32 electrons in a two-dimensional parabolic dot

N = 32 electrons have H = Σ½(pᵢ² + rᵢ²) + ΣV(rᵢⱼ) on ℝ², in oscillator units, with V = 0.5/r for each of 496 pair distances r. The ratio of the oscillator length to the effective Bohr radius is thus 0.5. E is the ground-state energy.

Bounds are rounded outwards (lower ones down, upper ones up), and the constants in the tangent bound in the safe direction. Gaps come from the printed numbers.

Filling shells gives 2 × 1 + 4 × 2 + 6 × 3 + 8 × 4 + 10 × 5 + 2 × 6 = 122 for V = 0, of which 121 is internal. Keeping fractions x of the internal kinetic energy and y of the trap leaves 121√(xy).

Tangent: convexity in r² gives 1/r ≥ 3/(2 × 3.25) − r²/(2 × 3.25³). Over 496 pairs that uses 32 × 0.5/3.25³ ≤ 0.46610 of the trap, so E ≥ 1 + 121√0.53390 + 372/3.25, at least 203.87.

Pairs: give them 0.05 of the kinetic energy and 0.49 of the trap, as 0.1p²/32 + 0.49r²/64 + 0.5/r each. Its levels are certified to be at least 0.2431 if even and 0.2434 if odd, and the Young diagram [2¹⁶] allows the most even pairs, (496 − 224)/2 = 136. So E ≥ 1 + 121√(0.95 × 0.51) + 136 × 0.2431 + 360 × 0.2434 ≥ 205.90. Giving them everything, as Hall and Post do, yields 178.92.

Onsager: centre a countercharge 32 on the centre of mass, ρ = 0, with surface density ∝ √(4.15² − ρ²). In the plane its potential is at least 24π(1 − ρ²/34.445)/4.15, and its self-energy is 307.2π/4.15. Spreading each electron on a sphere of radius 4.15/√96 costs at most √96/4.15. As field energy is positive, ΣV + 0.52746 × ½Σρᵢ² ≥ 0.5 × (348.830 − 75.551) up to rounding, so E ≥ 1 + 121√0.47254 + 136.640, at least 220.81.

From above, average the C(12, 2) determinants of least quanta at internal frequency Ω. By relative quanta q, with 1/r in units of √(πΩ/2):
q | pairs | ⟨1/r⟩ | product
0 | 35.166 | 1 | 35.166
1 | 134.573 | 1/2 | 67.287
2 | 46.369 | 1/2 | 23.185
3 | 123.055 | 3/8 | 46.146
4 | 33.500 | 3/8 | 12.563
5 | 73.425 | 5/16 | 22.945
6 | 16.250 | 5/16 | 5.078
7 | 27.055 | 35/128 | 7.398
8 | 3.993 | 35/128 | 1.092
9 | 2.573 | 63/256 | 0.633
10 | 0.041 | 63/256 | 0.010
The sum is 221.503, so the energy is 1 + 60.5(Ω + 1/Ω) + 138.806√Ω, and Ω = 0.64 gives E ≤ 245.30.

Relative to the shift 245.30 − 122, the gaps are 34% for the tangent, 32% for pairs and 20% for Onsager, so 220.81 ≤ E ≤ 245.30.

For other N:
N | free | tangent point | tangent bound | radius | Onsager | Ω | upper
16 | 44 | 2.7 | 67.46 | 3.55 | 69.07 | 0.69 | 79.15
31 | 116 | 3.25 | 193.47 | 4.15 | 209.08 | 0.64 | 232.59
33 | 128 | 3.3 | 214.40 | 4.2 | 232.74 | 0.64 | 258.20
64 | 344 | 3.95 | 621.61 | 5 | 707.44 | 0.59 | 765.56